Weighted clusters for the spin-1/2 Heisenberg model on a modulated simple cubic lattice, J = (0.5, 1, 0.6, 0.4)

Spins 1/2 sit on an infinite simple cubic lattice with a periodic pattern of couplings. Its 3D cell has four sites (A1, A2, B, C), and B(0,1,−1) is B shifted by (0,1,−1) cells. Each cell's twelve bonds form four symmetry classes:
class 1, J₁ = 0.5: A1–B(0,1,−1), A2–B (making three-site paths)
class 2, J₂ = 1: A1–B(0,0,−1), A1–B(1,0,−1), A2–B(0,1,0), A2–B(−1,1,0) (making one-dimensional strands)
class 3, J₃ = 0.6: A1–C, A1–C(1,0,0), A2–C, A2–C(1,0,0) (making one-dimensional strands)
class 4, J₄ = 0.4: A1–C(1,−1,0), A2–C(0,1,0) (making three-site paths)
H = Σ J Sᵢ·Sⱼ counts each bond once, with ħ = 1. Bound the ground-state energy per site, e.

Bounds are rounded outwards (lower ones down, upper ones up). Unless stated otherwise, gaps and percentages come from the printed numbers.

Let c₁, c₂, c₃, c₄ be the means of ⟨S·S⟩ over each class. Then e = 0.25 c₁ + c₂ + 0.6 c₃ + 0.2 c₄. Adding angular momenta shows 4c₂ ≥ −3/2 on a four-arm star (B, A1(0,0,1), A2(0,−1,0), A1(−1,0,1), A2(1,−1,0)), c₁ + 2c₂ + 2c₃ ≥ −7/4 on a five-arm star (A1, C, B(0,0,−1), C(1,0,0), B(1,0,−1), B(0,1,−1)), 2c₂ + 2c₃ + c₄ ≥ −7/4 on a five-arm star (A1, C, B(0,0,−1), C(1,0,0), B(1,0,−1), C(1,−1,0)) and 2c₁ + 4c₂ ≥ −2 on a six-arm star (B, A2, A1(0,0,1), A2(0,−1,0), A1(−1,0,1), A1(0,−1,1), A2(1,−1,0)). Multiplying by 0.025, 0.1, 0.2 and 0.075 and summing gives e ≥ −0.7125.

Any state bounds e from above. These repeat a unit along the given cell vectors, perhaps with commuting or disjoint gates on top, so that interval arithmetic can evaluate them on the infinite lattice.
optimized unit | repeated by | e ≤
four unentangled spins | (1,0,0) (0,1,0) (0,0,1) | −0.5125 + 10⁻⁶
four spins with 12 commuting gates exp(−iθSᶻSᶻ), one a bond, in local axes | (1,0,0) (0,1,0) (0,0,1) | −0.6134
one 16-site cluster | (2,−1,0) (1,1,−1) (0,2,0) | −0.5873
one 16-site cluster joined by four 4-site gates | (2,−1,0) (1,1,−1) (0,2,0) | −0.6083

For Anderson's cluster bound, spread one cell's total couplings, 1 for c₁, 4 for c₂, 2.4 for c₃ and 0.8 for c₄, over the matching terms in a cluster, to make an operator W. Averaged over its symmetry copies, ⟨W⟩ = 4e in the ground state, so e ≥ λ/4 for its lowest eigenvalue λ. The weights can be tuned, and other terms added with weights that cancel over equivalent places, since neither changes that average. These are six of 50 clusters tried with tuned weights, each the best trade-off of bound and simplicity in its size range, except V, picked as a weaker contrast:
I, a square with two of its 16 neighbours: A1, C, A1(−1,0,0), B(0,0,−1), A1(−1,1,0), A1(0,−1,0)
II, a class-4 bond with five of its ten neighbours and one further site: A1, C(1,−1,0), A2(1,−2,0), A1(0,−1,0), A1(1,−1,0), B(0,0,−1), B(1,0,−1), A2(1,−1,−1)
III, a class-1 bond with eight of its ten neighbours and one further site: A1, B(0,1,−1), A1(0,1,0), A1(−1,1,0), C, C(1,0,0), A2, A2(0,0,−1), A2(1,0,−1), B(0,0,−1), B(1,0,−1)
IV, a class-1 bond with its ten neighbours and one further site: A1, B(0,1,−1), A2(0,1,−1), C(1,−1,0), A1(0,1,0), A1(−1,1,0), C, C(1,0,0), A2(0,0,−1), A2(1,0,−1), A2, B(0,0,−1), B(1,0,−1)
V, C with its six neighbours and six further sites: C, A2(0,−1,0), A1(−1,1,0), A1, A2, A1(−1,0,0), A2(−1,0,0), B(0,0,−1), B(−1,1,0), B, B(−1,0,0), B(0,1,−1), B(−1,1,−1)
VI, a class-1 bond with its ten neighbours and two further sites: A1, B(0,1,−1), A2(0,1,−1), A1(0,1,0), A1(−1,1,0), C, C(1,0,0), A2, A2(0,0,−1), A2(1,0,−1), C(0,1,0), B(0,0,−1), B(1,0,−1), C(1,−1,0)

The table has certified lower bounds on e, with the number of free weights in brackets. The gap is from a row's best bound to the best trial state's energy, relative to that energy's magnitude, 0.6134.
cluster | sites | bonds by class | equal weights | tuned weights | added pair terms | added four-site terms | gap | seconds
I | 6 | 1+2+2+1 | −0.8584 | none free | −0.8584 (1) | none free | 40% | <0.1
II | 8 | 2+4+2+2 | −0.8475 | −0.8470 (2) | none free | none free | 38% | 0.2
III | 11 | 3+6+4+2 | −0.7695 | −0.7264 (4) | −0.7247 (5) | −0.7247 (8) | 18% | 0.3
IV | 13 | 4+6+4+3 | −0.7455 | −0.6912 (6) | −0.6885 (11) | not run | 12% | 2
V | 13 | 4+8+4+2 | −0.7924 | −0.7924 (1) | −0.7898 (2) | not run | 29% | 0.5
VI | 14 | 4+6+6+4 | −0.7466 | −0.6910 (8) | −0.6862 (17) | not run | 12% | 3
On VI, tuned weights close 42% of the gap from −0.7466 and added pair terms 3.6%. The 11 sites of III beat the 13 of V by 0.0651.

Number the sites of IV from 1 to 13. Each row's terms share its weight evenly.
for | terms | equal weight | mean in a ground state of that W | tuned weight
c₁ | 1–2 | 0.25 | −0.197 | 0.9
c₁ | 2–3 | 0.25 | −0.207 | 0.2
c₁ | 9–12, 10–13 | 0.5 | −0.453 | −0.1
c₂ | 1–12, 1–13 | 4/3 | −0.377 | 2.4
c₂ | 2–5, 2–6 | 4/3 | −0.369 | 0.8
c₂ | 2–9, 2–10 | 4/3 | −0.352 | 0.8
c₃ | 1–7, 1–8 | 1.2 | −0.311 | 2.3
c₃ | 7–11, 8–11 | 1.2 | −0.473 | 0.1
c₄ | 1–4 | 4/15 | −0.264 | 0.8
c₄ | 5–8, 6–7 | 8/15 | −0.335 | 0
Equal weights let c₃ be −0.473 on 7–11 but −0.311 on the equivalent 1–7. Tuning gives these two terms the weights 0.050 and 1.2, and both means become −0.350 in a mixture of the tuned W's lowest states. For total Sᶻ = 1/2, 3/2, 5/2, 7/2, 9/2, W's lowest levels are −2.7655, −2.7422, −2.7001, −2.6339, −2.5360, and no other sector goes below the least of them. With these rounded weights, interval Cholesky factorization proves W ≥ −2.7656, so e ≥ −0.6914. The table's −0.6912 comes from a separate certificate, with the weights tuned to seven decimals.

That optimum still tells apart operators that the lattice makes equivalent. Added terms equalize the sets (a), (b) and (c) in turn, each the best of up to four tried, using three of the five further free weights.
set | added terms | mean just before its turn | weight
(a) | S·S on 2–7, 2–8 | 0.233 | −0.53
(a) | S·S on 4–12, 4–13 | 0.247 | 0.53
(b) | S·S on 1–9, 1–10 | 0.231 | −0.22
(b) | S·S on 3–5, 3–6 | 0.244 | 0.22
(c) | S·S on 3–7, 3–8 | −0.270 | 0.06
(c) | S·S on 4–9, 4–10 | −0.345 | −0.06
The ten earlier weights are now 0.89, 0.26, −0.15, 2.17, 0.92, 0.91, 2.23, 0.17, 0.83, −0.03. With this rounding, W ≥ −2.7554, so e ≥ −0.6889, a gain of 0.0025. With unrounded weights, the three steps bring 67%, 11% and 22% of the gain. The table's −0.6885 comes from a separate certificate, with all eleven free weights tuned to seven decimals.

The best lower bound is the table's entry for VI with added pair terms, whose certificate isn't printed. So −0.6862 ≤ e ≤ −0.6134, which is 0.1009 to 0.1737 below the unentangled state's −0.5125. Quantum Monte Carlo on 1024 sites at temperature 1/40 gives an uncertified −0.6272 ± 0.0001, 81% of the way from the lower bound to the upper.
uncertified mean | optimum of cluster VI | best trial state | difference × coefficient in e
c₁ | −0.2620 | −0.2475 | 0.0036
c₂ | −0.3539 | −0.3206 | 0.0333
c₃ | −0.3500 | −0.2975 | 0.0315
c₄ | −0.2839 | −0.2625 | 0.0043
The last column adds up to 0.0727, which differs from cluster VI's gap of 0.0728 owing to rounding.

Retuning cluster IV, without added terms, at other values of J₄ gives these bounds, beside its uncertified means:
J₄ | e ≥ | c₁ | c₂ | c₃ | c₄
−0.2 | −0.6235 | −0.22 | −0.35 | −0.37 | −0.09
0 | −0.6410 | −0.25 | −0.36 | −0.37 | −0.21
0.2 | −0.6639 | −0.26 | −0.36 | −0.36 | −0.25
0.6 | −0.7224 | −0.27 | −0.36 | −0.33 | −0.33
0.8 | −0.7572 | −0.27 | −0.35 | −0.32 | −0.36
1.2 | −0.8356 | −0.27 | −0.35 | −0.28 | −0.42
Used as a trial state at another J₄, the original ground state has energy e + (0.5 c₄)(J₄ − 0.4), which can't be below that row's bound. Since e ≤ −0.6134, J₄ = 1.2 gives c₄ ≥ (−0.8356 + 0.6134)/0.4 ≥ −0.556 and J₄ = −0.2 gives c₄ ≤ (−0.6235 + 0.6134)/(−0.3) ≤ 0.034.